Two-mode Rabi model with a Stark term and a Kerr term: lowest level of a sector

A doublet (σz = ±1, σ₊ = σ₋† = |↑⟩⟨↓|) couples to untruncated oscillators a and b. In units of a's quantum,
H = a†a + 0.5b†b + 0.5σz + 0.25σz a†a + 0.1a†²a² + 0.6(ab + a†b†)(σ₊ + σ₋).
Enclose the lowest energy E among the states that H connects to |0,2,↓⟩ (no quanta in a, two in b).

Bounds are rounded outwards (lower ones down, upper ones up). Gaps, misses and percentage errors come from the printed numbers.

abσ₊ annihilates |0,2,↓⟩, and a†b†σ₊ and a†b†σ₋ alternately generate |0,2,↓⟩, |1,3,↑⟩, |2,4,↓⟩, |3,5,↑⟩, |4,6,↓⟩, …. In this chain d(n) = ⟨n|H|n⟩ and β(n) = ⟨n−1|H|n⟩², counting sites from 0.
|2j,2j+2,↓⟩: d(2j) = 2j + 0.5(2j+2) − 0.5 − 0.25(2j) + 0.1(2j)(2j−1) = 0.4j² + 2.3j + 0.5, β(2j) = 0.36(2j+2)(2j).
|2j+1,2j+3,↑⟩: d(2j+1) = (2j+1) + 0.5(2j+3) + 0.5 + 0.25(2j+1) + 0.1(2j+1)(2j) = 0.4j² + 3.7j + 3.25, β(2j+1) = 0.36(2j+3)(2j+1).
Thus d = 0.5, 3.25, 3.2, 7.35, 6.7, 12.25, 11, 17.95, … and β = 0, 1.08, 2.88, 5.4, 8.64, 12.6, 17.28, 22.68, ….

For any weight q > 0, a link can lower the energy by at most qψ(n)² + (β/q)ψ(n−1)², by a completed square. So H ≥ diag R, with R(n) = d(n) − q(n) − β(n+1)/q(n+1) and q(0) = 0. The weights q(2j) = 0.4(2j+2) and q(2j+1) = 0.6(2j+3) give, for n ≥ 1,
R(2j) = 0.4j² + 2.3j + 0.5 − 0.4(2j+2) − 0.6(2j+1) = 0.4j² + 0.3j − 0.9,
R(2j+1) = 0.4j² + 3.7j + 3.25 − 0.6(2j+3) − 0.9(2j+2) = 0.4j² + 0.7j − 0.35.
So R = −0.1, −0.35, −0.2, 0.75, 1.3, … and E ≥ R(1) = −0.35.

Now keep sites 0 to 6 exact. For the tail, q(2j) = 0.8(2j+2) and q(2j+1) = 1.25(2j+3) give, for n ≥ 1,
R(2j) = 0.4j² + 2.3j + 0.5 − 0.8(2j+2) − 0.288(2j+1) = 0.4j² + 0.124j − 1.388,
R(2j+1) = 0.4j² + 3.7j + 3.25 − 1.25(2j+3) − 0.45(2j+2) = 0.4j² + 0.3j − 1.4.
Beyond site 6, R(n) ≥ R(7) = 3.1 ≥ x = −0.033, so there the pivots of H − x, eliminated inwards by p(n) = d(n) − x − β(n+1)/p(n+1), are at least q(n). From q(7) = 11.25, rounding down:
p(6): 11.033 − 22.68/11.25 → 9.017
p(5): 12.283 − 17.28/9.017 → 10.366
p(4): 6.733 − 12.6/10.366 → 5.517
p(3): 7.383 − 8.64/5.517 → 5.816
p(2): 3.233 − 5.4/5.816 → 2.304
p(1): 3.283 − 2.88/2.304 → 2.033
p(0): 0.533 − 1.08/2.033 → 0.001
All are positive, so E ≥ −0.033. The state ψ = (50, −26, 19, −8, 4, −1) has Σψ² = 3618 and Σdψ² = 1250 + 2197 + 1155.2 + 470.4 + 107.2 + 12.25 = 5192.05, and the links subtract 2(1300√1.08 + 494√2.88 + 152√5.4 + 32√8.64 + 4√12.6) ≥ 5301.6, so ⟨H⟩ ≤ (5192.05 − 5301.6)/3618 ≤ −0.03.

The coupling lowers the level by S = d(0) − E ≈ 0.532. Each row is a separate certificate, whose pivots keep more digits than the worked ones.
last site kept | lower (pivots) | upper (chain cut there) | gap/S | time
1 | −0.87 (tail) | 0.16 | 1.9 | 3 ms
2 | −0.70 (tail) | 0.04 | 1.4 | 3 ms
4 | −0.0328 | −0.0274 | 0.010 | 4 ms
6 | −0.03170 | −0.03152 | 3.4e-4 | 4 ms
8 | −0.0316384 | −0.0316354 | 5.6e-6 | 4 ms
10 | −0.031637123 | −0.031637095 | 5.3e-8 | 4 ms
(tail): set by the least R further out.

The bound −0.35 misses by 60% of S, of which 68% is ⟨R⟩ − R(1) and 32% the dropped squares. Uncertified, ⟨a†a⟩ ≈ 0.449, ⟨b†b⟩ ≈ 2.45 and ⟨σz⟩ ≈ −0.602.

Second-order perturbation theory about site 0 gives 0.5 − 1.08/2.75 ≈ 0.107, which is too high by 26% of S. Fourth order adds (1.08/2.75²)(1.08/2.75 − 2.88/2.7) ≈ −0.096, and the sum, 0.011, is too high by 8.0% of S. Without the odd links (rotating-wave approximation) the lowest level is the unpaired |0,2,↓⟩, at 0.5, which is too high by 100% of S.

With the couplings scaled by λ, new round weights, and the miss and S taken from each row's upper bound:
λ | bound from the least R | E | its miss/S
0.25 | 0.4750000 | [0.4750705, 0.4750706] | 0.28%
0.5 | 0.38750 | [0.39526, 0.39527] | 7.4%
1.5 | −2.230 | [−1.338, −1.337] | 49%
2 | −5.140 | [−4.148, −4.147] | 21%
3 | −17.10 | [−15.00, −14.99] | 14%